Casimir bounds for a Heisenberg magnet on a graph of nine sites and ten bonds

Site i has spin sᵢ and spin vector Sᵢ (ħ = 1). Enclose the lowest eigenvalue E₀ of
  (a) H = S₁·S₂ + S₂·S₃ + S₃·S₄ + S₃·S₅ + S₃·S₆ + S₄·S₇ + S₅·S₈ + S₆·S₇ + S₆·S₈ + S₇·S₉, with all spins 3/2
  (b) H = 2S₁·S₂ + S₂·S₃ + S₃·S₄ + 2S₃·S₅ + 2S₃·S₆ + S₄·S₇ + S₅·S₈ + S₆·S₇ + 2S₆·S₈ + 2S₇·S₉, with all spins 1/2
  (c) H = S₁·S₂ + S₂·S₃ + S₃·S₄ + S₃·S₅ + S₃·S₆ + S₄·S₇ + S₅·S₈ + S₆·S₇ + S₆·S₈ + S₇·S₉, with all spins 1/2

Bounds are rounded outwards (lower ones down, upper ones up). Percentages come from the rounded numbers as printed.

(a) Giving each term its own lowest eigenvalue, E₀ ≥ −75/2. Larger blocks can do better, and the addition of angular momenta solves some of them.

If the spins of two groups of sites add up to p ≥ q, the scalar product of their spin vectors is at least −q(p + 1). Allowing stars (a site with some of its neighbours), write H as the sum of the left sides in
  S₁·S₂ ≥ −(3/2)·(5/2) = −15/4
  S₃·(S₂ + S₄ + S₅ + S₆) ≥ −(3/2)·7 = −21/2
  S₇·(S₄ + S₆ + S₉) ≥ −(3/2)·(11/2) = −33/4
  S₈·(S₅ + S₆) ≥ −(3/2)·4 = −6
So E₀ ≥ −57/2 = −28.5. Allowing bipartite blocks (two groups with every bond between them) gains nothing.

For an upper bound, take the state with
  S₂ + S₄ + S₅ + S₆ + S₉ (spin 15/2) and S₃ + S₇ + S₈ (spin 9/2) coupled to spin 3 up, with scalar product −153/4 and ⟨S₂ᶻ⟩ = ⟨S₄ᶻ⟩ = ⟨S₅ᶻ⟩ = ⟨S₆ᶻ⟩ = ⟨S₉ᶻ⟩ = 51/40, ⟨S₃ᶻ⟩ = ⟨S₇ᶻ⟩ = ⟨S₈ᶻ⟩ = −9/8
  S₁ᶻ = −3/2
In a group of sites at its largest spin p, Sᵢ acts as sᵢ/p times the group's spin, and an inner bond gives sᵢsⱼ. The moments follow from a rule: if spins p and q are coupled to total spin S with Sᶻ = S, the first has the mean z component [S(S+1) + p(p+1) − q(q+1)]/(2S + 2). A bond between separate factors of the state gives ⟨Sᵢᶻ⟩⟨Sⱼᶻ⟩. This gives ⟨H⟩ = (−3/2)·(51/40) − 51/20 − 51/20 − 51/20 − 51/20 − 51/20 − 51/20 − 51/20 − 51/20 − 51/20 = −24.8625.

Hence −28.5 ≤ E₀ ≤ −24.8625, a gap of 15% of the trial energy's depth below the spectrum's mean (at 0).

(b) Term by term, E₀ ≥ −45/4.

Allowing stars, write H as the sum of the left sides in
  2S₁·S₂ ≥ −2·(1/2)·(3/2) = −3/2
  S₆·S₈ ≥ −(1/2)·(3/2) = −3/4
  S₇·S₉ ≥ −3/4
  S₃·(S₂ + S₄ + S₅ + S₆) ≥ −(1/2)·3 = −3/2
  S₅·(S₃ + S₈) ≥ −(1/2)·2 = −1
  S₆·(S₃ + S₈) ≥ −1
  S₇·(S₄ + S₆ + S₉) ≥ −(1/2)·(5/2) = −5/4
The shared terms add up: 1 + 1 = 2 for S₆·S₈, S₇·S₉, S₃·S₅, S₃·S₆. So E₀ ≥ −31/4 = −7.75. Allowing bipartite blocks gains nothing.

For an upper bound, take 3a + 2b, where a = (1,2)(3,5)(6,8)(7,9), b = (1,2)(3,6)(5,8)(7,9) are products of singlets (↑↓ − ↓↑)/√2, with the free spin up. Between two of them, Sᵢ·Sⱼ is −3/4 or 3/4 times the overlap if their bonds link i to j in an odd or even number of steps, and otherwise 0. So
  ⟨a|H|a⟩ = (3/4)(−2 − 2 − 2 − 2) = −6
  ⟨a|b⟩ = 1/2, ⟨a|H|b⟩ = (3/8)(−2 − 2 − 2 − 1 − 2 − 2) = −33/8
  ⟨b|H|b⟩ = (3/4)(−2 − 2 − 1 − 2) = −21/4
and ⟨H⟩ = [9·(−6) + 12·(−33/8) + 4·(−21/4)]/[9 + 12·(1/2) + 4] = −249/38 ≤ −6.5526.

Hence −7.75 ≤ E₀ ≤ −6.5526, a gap of 18% of the trial energy's depth below the spectrum's mean (at 0). Numerically (uncertified) E₀ ≈ −6.8853, so the lower bound has 72% of the slack.

(c) Term by term, E₀ ≥ −15/2.

Allowing stars, write H as the sum of the left sides in
  S₁·S₂ ≥ −3/4
  S₃·(S₂ + S₄ + S₅ + S₆) ≥ −3/2
  S₇·(S₄ + S₆ + S₉) ≥ −5/4
  S₈·(S₅ + S₆) ≥ −1
So E₀ ≥ −9/2 = −4.5. Allowing bipartite blocks gains nothing.

For an upper bound, take 4a + 4b − 3c − 2d, where a = (1,2)(3,4)(5,8)(6,7), b = (1,2)(3,5)(4,7)(6,8), c = (1,2)(3,6)(5,8)(7,9), d = (1,6)(2,3)(4,7)(5,8). So
  ⟨a|H|a⟩ = (3/4)(−1 − 1 − 1 − 1) = −3
  ⟨a|b⟩ = 1/4, ⟨a|H|b⟩ = (3/16)(−1 − 1 − 1 − 1 − 1 − 1 − 1 − 1) = −3/2
  ⟨a|c⟩ = −1/4, ⟨a|H|c⟩ = (−3/16)(−1 − 1 − 1 − 1 − 1 − 1 − 1) = 21/16
  ⟨a|d⟩ = −1/4, ⟨a|H|d⟩ = (−3/16)(−1 − 1 − 1 − 1 − 1 − 1 − 1) = 21/16
  ⟨b|H|b⟩ = (3/4)(−1 − 1 − 1 − 1) = −3
  ⟨b|c⟩ = −1/4, ⟨b|H|c⟩ = (−3/16)(−1 − 1 − 1 − 1 − 1 − 1 − 1) = 21/16
  ⟨b|d⟩ = −1/4, ⟨b|H|d⟩ = (−3/16)(−1 − 1 − 1 − 1 − 1 − 1 − 1) = 21/16
  ⟨c|H|c⟩ = (3/4)(−1 − 1 − 1 − 1) = −3
  ⟨c|d⟩ = 1/4, ⟨c|H|d⟩ = (3/16)(−1 − 1 − 1 − 1 − 1 − 1) = −9/8
  ⟨d|H|d⟩ = (3/4)(−1 − 1 − 1) = −9/4
and ⟨H⟩ = [16·(−3) + 32·(−3/2) − 24·(21/16) − 16·(21/16) + 16·(−3) − 24·(21/16) − 16·(21/16) + 9·(−3) + 12·(−9/8) + 4·(−9/4)]/[16 + 32·(1/4) − 24·(−1/4) − 16·(−1/4) + 16 − 24·(−1/4) − 16·(−1/4) + 9 + 12·(1/4) + 4] = −597/152 ≤ −3.9276.

Hence −4.5 ≤ E₀ ≤ −3.9276, a gap of 15% of the trial energy's depth below the spectrum's mean (at 0). Numerically E₀ ≈ −4.1979, so the lower bound has 53% of the slack.